A donor with 23 nuclei, in a field

An electron spin 1/2 has H = 200 Sᶻ + Σ A S·I (model values, MHz) with 1 × ³¹P (I = 1/2, A = 60), 4 × ²⁹Si (I = 1/2, A = 15), 6 × ²⁹Si (I = 1/2, A = 5) and 12 × ²⁹Si (I = 1/2, A = 4). Bound the lowest energy E at M = Sᶻ + Σ Iᶻ = −5, 0 and 8.

Bounds are rounded outwards (lower ones down, upper ones up), and the pieces' minima and the coefficients in Hψ/ψ are rounded down. Gains and percentages come from the printed bounds.

A star of bonds has no sign problem, so by Perron–Frobenius each group's total spin K is maximal in the lowest state, K = (1/2, 2, 3, 6). Give each a piece A S·K + βSᶻ − μm, with m = Sᶻ + Kᶻ. These sum to H − μM if Σβ = 200 + 3μ, and then E ≥ μM + the sum of their minima. Their lower Breit–Rabi levels are −A/4 − μm − ½√(A²(K+½)² + 2Aβm + β²), or AK/2 ± β/2 − μm in the stretched states m = ±(K+½). With μ = 0, β = (133, 44, 15, 8) gives E ≥ −87.954 − 40.227 − 16.302 − 17.523 = −162.006 at every M.

Barta's bound is E ≥ min Hψ/ψ for any ψ > 0, with the off-diagonal elements made negative. View a group as 2K qubits with n up, and take ψ = Π zⁿ. To the diagonal energy, flip-flops add −Σ|A|z(2K − n)/2 with the electron up, and −Σ|A|n/(2z) with it down.

M = −5. The basis state Sᶻ = −1/2, Kᶻ = (1/2, 2, −1, −6) gives E ≤ −(200 + 60×1/2 + 15×2 − 5×1 − 4×6)/2 = −115.5. With μ = −3.1 the minima are:
  A = 60, β = 92.7, at m = 0: −15 − ½√(60² + 92.7²) ≥ −70.212
  A = 15, β = 24, at m = 3/2: −3.75 + 4.65 − ½√(37.5² + 1080 + 24²) ≥ −26.769
  A = 5, β = 31, at m = −5/2: −1.25 − 7.75 − ½√(17.5² − 775 + 31²) ≥ −20.094
  A = 4, β = 43, at m = −11/2: −1 − 17.05 − ½√(26² − 1892 + 43²) ≥ −30.630
So E ≥ −70.212 − 26.769 − 20.094 − 30.630 + 15.5 = −132.205. With z = (2.85, 2.85, 1.4, 0.873), Hψ/ψ is at least:
  electron up, Σn = 6: −162.452 + 115.5n₁ + 28.875n₂ + 6n₃ + 3.746n₄, least at (0, 0, 0, 6): −139.976
  electron down, Σn = 7: −50.5 − 40.527n₁ − 10.132n₂ − 4.286n₃ − 4.291n₄, least at (1, 4, 0, 2): −140.137
So E ≥ −140.137 by Barta. Diagonalizing 99 states certifies [−121.602, −121.601], with ⟨Kᶻ⟩ ≈ (0.47, 1.93, −1.39, −5.54).

M = 0. The basis state Sᶻ = −1/2, Kᶻ = (1/2, 2, 3, −5) gives E ≤ −(200 + 60×1/2 + 15×2 + 5×3 − 4×5)/2 = −127.5. With μ = −2.1 the minima are:
  A = 60, β = 95, at m = 0: −15 − ½√(60² + 95²) ≥ −71.181
  A = 15, β = 23.7, at m = 3/2: −3.75 + 3.15 − ½√(37.5² + 1066.5 + 23.7²) ≥ −28.143
  A = 5, β = 27, at m = 1/2: −1.25 + 1.05 − ½√(17.5² + 135 + 27²) ≥ −17.305
  A = 4, β = 48, at m = −5/2: −1 − 5.25 − ½√(26² − 960 + 48²) ≥ −28.723
So E ≥ −71.181 − 28.143 − 17.305 − 28.723 = −145.352. With z = (2.9, 2.9, 2.9, 2.9), Hψ/ψ is at least:
  electron up, Σn = 11: −236.6 + 117n₁ + 29.25n₂ + 9.75n₃ + 7.8n₄, least at (0, 0, 0, 11): −150.8
  electron down, Σn = 12: −50.5 − 40.345n₁ − 10.087n₂ − 3.363n₃ − 2.69n₄, least at (1, 4, 6, 1): −154.061
So E ≥ −154.061 by Barta. Diagonalizing 140 states certifies [−133.237, −133.236], with ⟨Kᶻ⟩ ≈ (0.47, 1.93, 1.60, −3.53).

M = 8. The basis state Sᶻ = −1/2, Kᶻ = (1/2, 2, 3, 3) gives E ≤ −(200 + 60×1/2 + 15×2 + 5×3 + 4×3)/2 = −143.5. With μ = −1.3 the minima are:
  A = 60, β = 114, at m = 0: −15 − ½√(60² + 114²) ≥ −79.413
  A = 15, β = 34.1, at m = 3/2: −3.75 + 1.95 − ½√(37.5² + 1534.5 + 34.1²) ≥ −33.830
  A = 5, β = 15, at m = 5/2: −1.25 + 3.25 − ½√(17.5² + 375 + 15²) ≥ −13.052
  A = 4, β = 33, at m = 7/2: −1 + 4.55 − ½√(26² + 924 + 33²) ≥ −22.378
So E ≥ −79.413 − 33.830 − 13.052 − 22.378 − 10.4 = −159.073. With z = (4.3, 5.57, 18.7, 23.6), Hψ/ψ is at least:
  electron up, Σn = 19: −1092.5 + 159n₁ + 49.275n₂ + 49.25n₃ + 49.2n₄, least at (0, 1, 6, 12): −157.325
  electron down, Σn = 20: −50.5 − 36.977n₁ − 8.847n₂ − 2.634n₃ − 2.085n₄, least at (1, 4, 6, 9): −157.434
So E ≥ −157.434 by Barta. Diagonalizing 41 states certifies [−148.6505, −148.6504], with ⟨Kᶻ⟩ ≈ (0.48, 1.97, 2.73, 3.29).

Each bound's distance from the upper end of E's enclosure, relative to that end's gain below the basis state. The last two bounds optimize a log ψ that is quadratic in the n's:
M | gain | pieces | Barta | quadratic, lower | quadratic, upper
−5 | 6.101 | 174% | 304% | −122.84 (20%) | −121.577 (0.39%)
0 | 5.736 | 211% | 363% | −134.62 (24%) | −133.207 (0.51%)
8 | 5.1504 | 202% | 171% | −149.27 (12%) | −148.6451 (0.10%)